The head of the 3 ← 0 band of ²⁰⁵Tl³⁷Cl

For the ¹Σ⁺ state of ²⁰⁵Tl³⁷Cl, let ρ = r/(2.51 Å) > 0 be the scaled bond length and z = 1 − 1/ρ. At rotational quantum number J, in cm⁻¹,

H_J = 0.08544(−d²/dρ² + J(J + 1)/ρ²) + V, V = 227700z² − 282000z³ − 191000z⁴ − 1023000z⁵ + 16000000z⁶.

The constant B = 0.08544 belongs to the reduced mass 31.318 u. V was fitted to CCSD(T)/def2-TZVPP energies from 2.30 to 2.88 Å (rms error 0.9 cm⁻¹ about its unrounded minimum) and made to keep a single well outside that range; the rounded numbers define H_J.

Its eigenvalues are E(v, J), v = 0, 1, …. The R branch has lines R(J) = E(3, J + 1) − E(0, J). Find a J at which they stop rising and turn back, and prove it. All claims are about this model, not about experiment.

Bounds, including derived ones, are rounded outwards (lower ones down, upper ones up). Widths come from the rounded bounds, not all of which are printed.

An uncertified grid solution has rotational constants B₀ = 0.085263 and B₃ = 0.084193. With m = J + 1 the lines are then near 826.01 + 0.169456m − 0.00107m², highest at J ≈ 78.2. The centrifugal term −4Dm³, with D = 0.08544²/227700 = 3.21×10⁻⁸, moves this to 77.1, and the grid's own lines peak at J = 77. A proof needs opposite signs for

R(77) − R(76) = E(3, 78) − E(3, 77) − E(0, 77) + E(0, 76),
R(78) − R(77) = E(3, 79) − E(3, 78) − E(0, 78) + E(0, 77).

Upper bounds alone decide neither. Sharp lower bounds up to v = 3 need a rough one on v = 4. Sturm's theorem gives V ≥ 183700(z − 0.0015)² − 3 on z < 1. This Kratzer potential has the exact levels 183700·0.9985²·(1 − g/n²) − 3, with g = 183700/0.08544 = 2150046.82 and n = v + ½ + √(g + (J + ½)²). Hence E(4, 76) ≥ 1608.6 (n = 1472.798017), E(4, 77) ≥ 1621.5 (n = 1472.850458), E(4, 78) ≥ 1634.6 (n = 1472.903578) and E(4, 79) ≥ 1647.8 (n = 1472.957376).

At J = 78, the 4 functions ρ^(1614.5 + k) exp(−1603ρ), k = 0, 1, 2, 3, have Ritz values θ = 663.4214, 938.4325, 1211.6617, 1483.1719, rounded up. The residuals (H − θᵢ)φᵢ of the Ritz vectors have the Gram matrix

G ≈ [1.24840, −8.43786, 0.659789, 0.737005; −8.43786, 57.8463, −14.0462, 4.65361; 0.659789, −14.0462, 146.811, −35.9799; 0.737005, 4.65361, −35.9799, 289.602].

The distances to 1634.6 are d = 971.179, 696.168, 422.938, 151.428. Lehmann's lower bounds are the eigenvalues of the matrix form of Temple's formula,

θᵢδᵢⱼ − Gᵢⱼ/√(dᵢdⱼ) ≈ [663.4200, 0.0103, −0.0010, −0.0019; 0.0103, 938.3493, 0.0259, −0.0143; −0.0010, 0.0259, 1211.3145, 0.1422; −0.0019, −0.0143, 0.1422, 1481.2594],

namely E(0, 78) ≥ 663.4200, E(1, 78) ≥ 938.3493, E(2, 78) ≥ 1211.3144 and E(3, 78) ≥ 1481.2594.

The table's first two rows take their upper bounds from ρ^1614.5 to ρ^1617.5, times exp(−1603ρ), and each later row adds one power at either end. Widths of enclosures are relative to 2B = 0.17088, the spacing of lines near the band's origin. Bounds that are not printed are kept to 7 decimals. Lehmann's times leave out optimizing the Kratzer potential and the exponents.

lower bounds | width of E(0, 78) | width of E(3, 78) | R(77) − R(76) | R(78) − R(77) | time
Kratzer | 10900% | 55700% | [−114, 114] | [−114, 114] | 200 ms
Lehmann, 4 functions | 0.82% | 1120% | [−2.0, 2.0] | [−2.0, 2.0] | 30 ms
Lehmann, 6 functions | 0.0023% | 1100% | [−1.9, 1.9] | [−1.9, 1.9] | 30 ms
Lehmann, 8 functions | 5.9×10⁻⁵% | 1.4% | [−0.0017, 0.0033] | [−0.0039, 0.0011] | 40 ms
Lehmann, 10 functions | 5.9×10⁻⁵% | 0.020% | [0.000745, 0.000811] | [−0.001476, −0.001403] | 40 ms
Lehmann, 12 functions | 5.9×10⁻⁵% | 0.00082% | [0.0007779, 0.0007809] | [−0.0014390, −0.0014360] | 60 ms

Both signs are first decided with 10 functions. The last row gives

J | E(0, J) | E(3, J + 1) | R(J)
76 | [637.1081892, 637.1081893] | [1469.7471888, 1469.7471902] | [832.6389995, 832.6390010]
77 | [650.1800811, 650.1800812] | [1482.8198601, 1482.8198615] | [832.6397789, 832.6397804]
78 | [663.4201822, 663.4201823] | [1496.0585237, 1496.0585251] | [832.6383414, 832.6383429]

So the R branch of ²⁰⁵Tl³⁷Cl turns back at J = 77, about 6.63 cm⁻¹ above the band's origin. The rigid estimate 78.2 is 1 line too late, and the corrected one, 77.1, names the right line.

Gaps and ratios use the printed bounds unless stated. Intermediate decimals and uncertified values are each rounded from full precision, but the formula for the lines and both estimates of J use the printed constants.